Weighted clusters for the spin-1/2 Heisenberg model in a field on a five-coordinated tetragonal net, J = (1, 0.4), h = 2

Spins 1/2 sit on an infinite five-coordinated tetragonal net. Its 3D cell has four sites (A1 to A4), and A2(0,1,0) is A2 shifted by (0,1,0) cells. Each cell's ten bonds form two symmetry classes:
class 1, J₁ = 1: A1–A2, A1–A2(0,1,0), A1–A3, A1–A3(−1,0,0), A2–A4, A2–A4(−1,0,0), A3–A4(0,0,−2), A3–A4(0,1,−2) (making separate nets)
class 2, J₂ = 0.4: A1–A4(0,1,−1), A2–A3(−1,0,1) (making dimers)
H = Σ J Sᵢ·Sⱼ − h Σ Sᶻᵢ counts each bond once, with h = 2 and ħ = 1. Bound the ground-state energy per site, e.

Bounds are rounded outwards (lower ones down, upper ones up). Unless stated otherwise, gaps and percentages come from the printed numbers.

Let c₁, c₂ be the means of ⟨S·S⟩ over each class and m that of ⟨Sᶻ⟩ over the sites. Then e = 2c₁ + 0.2 c₂ − 2m. Let each bond take the field (5/11)|J| from each end. One bond splits by its total Sᶻ, with levels −0.75, 0.25, −9/44, 31/44 in class 1; −0.3, 0.1, −9/110, 31/110 in class 2. Term by term, e ≥ −2 × 0.75 − (1/2) × 0.3 = −1.6500.

Any state bounds e from above. These repeat a unit along the given cell vectors, perhaps with commuting or disjoint gates on top, so that interval arithmetic can evaluate them on the infinite lattice.
optimized unit | repeated by | e ≤
eight unentangled spins | (1,0,0) (0,1,0) (0,0,2) | −0.7772
eight spins with 20 commuting gates exp(−iθSᶻSᶻ), one a bond, in local axes | (1,0,0) (0,1,0) (0,0,2) | −0.8592
one 16-site cluster | (1,1,0) (1,0,−2) (1,−1,0) | −0.8222
one 16-site cluster joined by four 4-site gates | (1,1,0) (1,−1,0) (0,0,2) | −0.8560

For Anderson's cluster bound, spread one cell's total couplings, 8 for c₁, 0.8 for c₂ and −8 for m, over the matching terms in a cluster, to make an operator W. Averaged over its symmetry copies, ⟨W⟩ = 4e in the ground state, so e ≥ λ/4 for its lowest eigenvalue λ. The weights can be tuned, and other terms added with weights that cancel over equivalent places, since neither changes that average. These are six of 50 clusters tried with tuned weights, each the best trade-off of bound and simplicity in its size range, except V, picked as a weaker contrast:
I, a class-1 bond with three of its eight neighbours: A1, A2, A3(−1,0,1), A3(−1,0,0), A2(0,1,0)
II, a class-1 bond with five of its eight neighbours: A1, A2, A3(−1,0,1), A4(0,1,−1), A3(−1,0,0), A2(0,1,0), A3
III, a class-1 bond with seven of its eight neighbours: A1, A2, A3(−1,0,1), A4(0,1,−1), A3(−1,0,0), A2(0,1,0), A3, A4, A4(−1,0,0)
IV, a class-1 bond with its eight neighbours and two further sites: A1, A2, A3(−1,0,1), A4(0,1,−1), A3(−1,0,0), A1(0,−1,0), A2(0,1,0), A3, A4, A4(−1,0,0), A3(0,0,1), A2(1,0,0)
V, a class-2 bond with four of its eight neighbours and six further sites: A1, A4(0,1,−1), A2, A3(−1,0,0), A3(0,1,1), A2(1,1,−1), A2(0,0,−1), A3(0,1,0), A2(1,1,0), A3(−1,0,1), A1(1,1,0), A4(−1,0,−1)
VI, A1 with its five neighbours and eight further sites: A1, A4(0,1,−1), A3, A2(0,1,0), A2, A3(−1,0,0), A3(0,0,1), A2(0,1,−1), A2(0,0,−1), A3(−1,0,1), A1(−1,0,0), A1(0,−1,0), A4(0,0,−1), A4(−1,1,−1)

The table has certified lower bounds on e, with the number of free weights in brackets. The gap is from a row's best bound to the best trial state's energy, relative to that energy's magnitude, 0.8592.
cluster | sites | bonds by class | equal weights | tuned weights | added pair terms | added three-site terms | gap | seconds
I | 5 | 3+1 | −1.3933 | −1.0666 (6) | −1.0641 (10) | −1.0641 (11) | 24% | 0.1
II | 7 | 4+2 | −1.4588 | −0.9690 (10) | −0.9567 (28) | −0.9531 (68) | 11% | 0.7
III | 9 | 6+2 | −1.3411 | −0.9570 (14) | −0.9330 (50) | −0.9252 (126) | 7.7% | 12
IV | 12 | 9+3 | −1.2155 | −0.9387 (21) | −0.9118 (105) | not run | 6.1% | 42
V | 12 | 8+5 | −1.3174 | −1.1664 (5) | −1.1653 (15) | −1.1652 (41) | 36% | 11
VI | 14 | 12+5 | −1.1096 | −0.9562 (14) | −0.9304 (70)* | not run | 8.3% | 72
A * marks a search that stopped early. On IV, tuned weights close 78% of the gap from −1.2155 and added pair terms 7.5%. The 9 sites of III beat the 12 of V by 0.24.

Number the sites of III from 1 to 9. Each row's terms share its weight evenly.
for | terms | equal weight | mean in a ground state of that W | tuned weight
c₁ | 1–2 | 4/3 | −0.110 | 2.23
c₁ | 1–5 | 4/3 | −0.401 | 1.61
c₁ | 1–6 | 4/3 | −0.401 | 1.61
c₁ | 1–7 | 4/3 | −0.401 | 1.61
c₁ | 2–8 | 4/3 | −0.475 | 0.47
c₁ | 2–9 | 4/3 | −0.475 | 0.47
c₂ | 1–4 | 0.4 | −0.177 | 0.73
c₂ | 2–3 | 0.4 | −0.135 | 0.07
m | 1 | −8/9 | −0.229 | −3.96
m | 2 | −8/9 | −0.116 | −1.52
m | 3 | −8/9 | 0.491 | −0.03
m | 4 | −8/9 | 0.494 | −0.23
m | 5 | −8/9 | 0.411 | −0.6
m | 6 | −8/9 | 0.411 | −0.6
m | 7 | −8/9 | 0.411 | −0.6
m | 8 | −8/9 | 0.314 | −0.23
m | 9 | −8/9 | 0.314 | −0.23
Equal weights let m be −0.229 on site 1 but 0.494 on the equivalent site 4. Tuning gives these two terms the weights −4.0 and −0.23, and both means become 0.168 in a mixture of the tuned W's lowest states. For total Sᶻ = −1/2, 1/2, 3/2, 5/2, 7/2, W's lowest levels are −3.7029, −3.8006, −3.8281, −3.8272, −3.6867, and no other sector goes below the least of them. With these rounded weights, interval Cholesky factorization proves W ≥ −3.8282, so e ≥ −0.9571. The table's −0.9570 comes from a separate certificate, with the weights tuned to seven decimals.

That optimum still tells apart operators that the lattice makes equivalent. Added terms equalize the sets (a), (b) and (c) in turn, each the best of up to four tried, using six of the 36 further free weights.
set | added terms | mean just before its turn | weight
(a) | SˣSˣ + SʸSʸ on 1–8 | 0.173 | −0.574
(a) | SˣSˣ + SʸSʸ on 2–7 | 0.215 | 0.245
(a) | SˣSˣ + SʸSʸ on 5–6 | 0.245 | 0.329
(b) | SˣSˣ + SʸSʸ on 1–3 | 0.169 | −0.716
(b) | SˣSˣ + SʸSʸ on 3–9 | 0.267 | 0.294
(b) | SˣSˣ + SʸSʸ on 4–6 | 0.239 | 0.228
(b) | SˣSˣ + SʸSʸ on 4–7 | 0.233 | 0.194
(c) | SˣSˣ + SʸSʸ on 1–9 | 0.173 | −0.462
(c) | SˣSˣ + SʸSʸ on 6–7 | 0.263 | 0.462
The 17 earlier weights are now 2.03, 1.764, 1.862, 1.824, 0.277, 0.243, 0.796, 0.004, −4.473, −1.077, −0.064, −0.191, −0.65, −0.61, −0.603, −0.194, −0.138. With this rounding, W ≥ −3.7591, so e ≥ −0.9398, a gain of 0.0173. With unrounded weights, the three steps bring 43%, 33% and 24% of the gain. The table's −0.9330 comes from a separate certificate, with all 50 free weights tuned to seven decimals.

The best lower bound is the table's entry for IV with added pair terms, whose certificate isn't printed. So −0.9118 ≤ e ≤ −0.8592, which is 0.0820 to 0.1346 below the unentangled state's −0.7772. Diagonalizing 16 sites with periods (1,1,0) (1,−1,0) (0,0,2) gives an uncertified −0.9014.
uncertified mean | optimum of cluster IV | best trial state | difference × coefficient in e
c₁ | −0.2651 | −0.2278 | 0.0746
c₂ | −0.1898 | −0.1741 | 0.0031
m | 0.1718 | 0.1844 | −0.0252
The last column adds up to 0.0525, which differs from cluster IV's gap of 0.0526 owing to rounding.

Retuning cluster IV, without added terms, at other values of h gives these bounds, beside its uncertified means:
h | e ≥ | c₁ | c₂ | m
0.5 | −0.7884 | −0.36 | −0.24 | 0.03
1 | −0.8158 | −0.35 | −0.23 | 0.08
1.5 | −0.8655 | −0.32 | −0.21 | 0.12
2.5 | −1.0360 | −0.23 | −0.15 | 0.22
3 | −1.1580 | −0.16 | −0.11 | 0.27
4 | −1.4842 | 0.05 | 0.06 | 0.40
Used as a trial state at another h, the original ground state has energy e + (−m)(h − 2), which can't be below that row's bound. Since e ≤ −0.8592, h = 3 gives m ≤ (−1.1580 + 0.8592)/(−1) ≤ 0.299 and h = 0.5 gives m ≥ (−0.7884 + 0.8592)/1.5 ≥ 0.047.